Pairing of 14 active spin-½ atoms in shells of a circular trap: quasi-spin bounds

Above six frozen levels, the model keeps four levels at ε = 0, 1, 2, 3 (in model units), with room for 7, 8, 9, 10 time-reversed pairs. Of the 14 spin-½ atoms, one in level 1 and one in level 2 stay unpaired (seniority 2), and their fixed energy 1 is left out. With p_j pairs in level j, and S₊ = Σ S_j₊ creating a pair in any state,
H = 2 p₂ + 4 p₃ + 6 p₄ − G S₊S₋, G = 0.5.
Bound the lowest energy E in this sector.

Bounds are rounded outwards (lower ones down, upper ones up), and the terms that go into them to the safe side. Gaps come from the printed numbers, unless stated otherwise.

Blocking leaves Ω = 6, 7, 9, 10 places for 6 pairs. The levels are quasi-spins 3, 7/2, 9/2, 5, with S_j₊S_j₋ = p_j(Ω_j − p_j + 1). The Fermi sea p = (6, 0, 0, 0) gives E ≤ 0 − 0.5·(6·1) = −3. The total quasi-spin is ≤ 16, so its Casimir gives S₊S₋ ≤ 6·27 = 162 and E ≥ 0 − 0.5·162 = −81. The state φ that attains 162 fills each level to 3/16, and has energy (3/16)·110 − 81 ≤ −60.3.

Pair vibrations (RPA). Close the lowest level, with six pairs and energy 0. Let b = S_j₋/√Ω_j above and S_j₊/√Ω_j below. Then b†b is at most the number of excitations and [b, b†] ≤ 1, so Bogoliubov's sum of squares for true bosons, if stable, still bounds H from below. Give the bosons the coupling 0.055, and bound the other 0.445 of G by the Casimir. The modes solve
6/z + 7/(2 − z) + 9/(4 − z) + 10/(6 − z) = 1/0.055.
At z = 0.77 the left side is at most 7.79221 + 5.69106 + 2.78638 + 1.91205 < 1/0.055, so this chemical potential is stable, and the root below that is ≤ 0.77. Its shift from the closed level gives the zero-point energy, so E ≥ 0 − (0.77 − 0) − 0.445·162 ≥ −72.9.

Schur complement. The state φ draws 6 of 32 places without replacement, so its energy variance is (6·26/31)·[532/32 − (110/32)²] ≤ 24.2. Orthogonal to φ the quasi-spin is ≤ 15, so S₊S₋ ≤ 5·26 and H ≥ 0 − 0.5·130 = −65. With φ's energy rounded down, the lower root of (−60.38 − E)(−65 − E) = 24.2 gives E ≥ −68.2.

Two-level pieces. Write H as a sum of three pieces, each with one step of the spectrum and a share of G, so that E is at least the sum of their minima. With q pairs above level k, a piece is tridiagonal in q, for two quasi-spins that Perron–Frobenius makes maximal.
k | piece | quasi-spins | q | lowest ≥
1 | 2 q − 0.165 S₊S₋ | 3, 13 | 0 to 6 | −17.655
2 | 2 q − 0.185 S₊S₋ | 13/2, 19/2 | 0 to 6 | −23.691
3 | 2 q − 0.15 S₊S₋ | 11, 5 | 0 to 6 | −21.352
Piece 1 has diagonal (−0.99, −3.94, −6.23, −7.86, −8.83, −9.14, −8.79) and off-diagonal −0.165·(√156, √500, √864, √1104, √1100, √756). Shifted by 17.655, its pivots are 16.7, 13.5, 10.4, 7.54, 4.84, 2.32, 0.0061 > 0.
Piece 2 has diagonal (−8.88, −9.84, −10.06, −9.54, −8.28, −6.28, −3.54) and off-diagonal −0.185·(√912, √1620, √2040, √2112, √1800, √1092). Shifted by 23.691, its pivots are 14.8, 11.7, 8.91, 6.31, 3.96, 1.87, 0.17 > 0.
Piece 3 has diagonal (−15.3, −13, −10.1, −6.6, −2.5, 2.2, 7.5) and off-diagonal −0.15·(√1020, √1620, √1824, √1680, √1260, √660). Shifted by 21.352, its pivots are 6.05, 4.56, 3.26, 2.16, 1.32, 2.15, 22 > 0.
Summing all three, E ≥ −62.70.

Barta. No off-diagonal element of H is positive, so E is at least the least local energy Hψ/ψ of any ψ > 0. With the amplitude Π x_j^p_j on each placement of the 6 pairs, Hψ/ψ = Σ 2ε_j p_j − G[6 + (Σ p_j/x_j)(Σ (Ω_j − p_j) x_j)]. For x = 1, 0.8655, 0.7629, 0.6821, the five lowest of the 84 fillings p and the highest are
(0, 0, 6, 0): 24 − 0.5·(6 + 7.86473·21.1682) ≥ −62.242
(0, 6, 0, 0): 12 − 0.5·(6 + 6.93241·20.5526) ≥ −62.240
(6, 0, 0, 0): 0 − 0.5·(6 + 6·19.7456) ≥ −62.237
(0, 0, 0, 6): 36 − 0.5·(6 + 8.79637·21.653) ≥ −62.234
(0, 0, 5, 1): 26 − 0.5·(6 + 8.02·21.249) ≥ −62.209
(3, 0, 0, 3): 18 − 0.5·(6 + 7.39819·20.6993) ≥ −61.569
So E ≥ −62.242.

The projected BCS state (S₁₊ + 0.87 S₂₊ + 0.77 S₃₊ + 0.68 S₄₊)⁶|blocked⟩/6! has a squared norm of about 74796, the t⁶ coefficient of (1 + t)⁶ (1 + 0.7569 t)⁷ (1 + 0.5929 t)⁹ (1 + 0.4624 t)¹⁰. It has ⟨p⟩ ≈ 1.58, 1.48, 1.55, 1.39 and, from unrounded values, Σ 2ε_j⟨p_j⟩ ≤ 17.4933 and ⟨S₊S₋⟩ ≥ 158.8235, so E ≤ 17.4933 − 0.5·158.8235 ≤ −61.918. Barta's least and greatest local energies Hψ/ψ for a converged ψ > 0 (84 components, 20 ms) give −61.920 ≤ E ≤ −61.919, with ⟨p⟩ ≈ 1.58, 1.48, 1.54, 1.40. That upper bound is a gain of 58.919 on the sea, of which this projected state misses 0.0017%.

The column G = 0.5 gives the gap from each lower bound above to −61.919, as a share of that gain. The other two use their own gains, and retuned, unrounded bounds.
method | G = 0.125 | G = 0.5 | G = 2 | time
Casimir | 284% | 32% | 6.9% | <1 ms
bosons | 98% | 19% | 4.1% | 70 ms
Schur | 232% | 11% | 0.058% | <1 ms
two-level pieces | 40% | 1.3% | 0.066% | 20 ms
Barta | 25% | 0.55% | 0.026% | 20 ms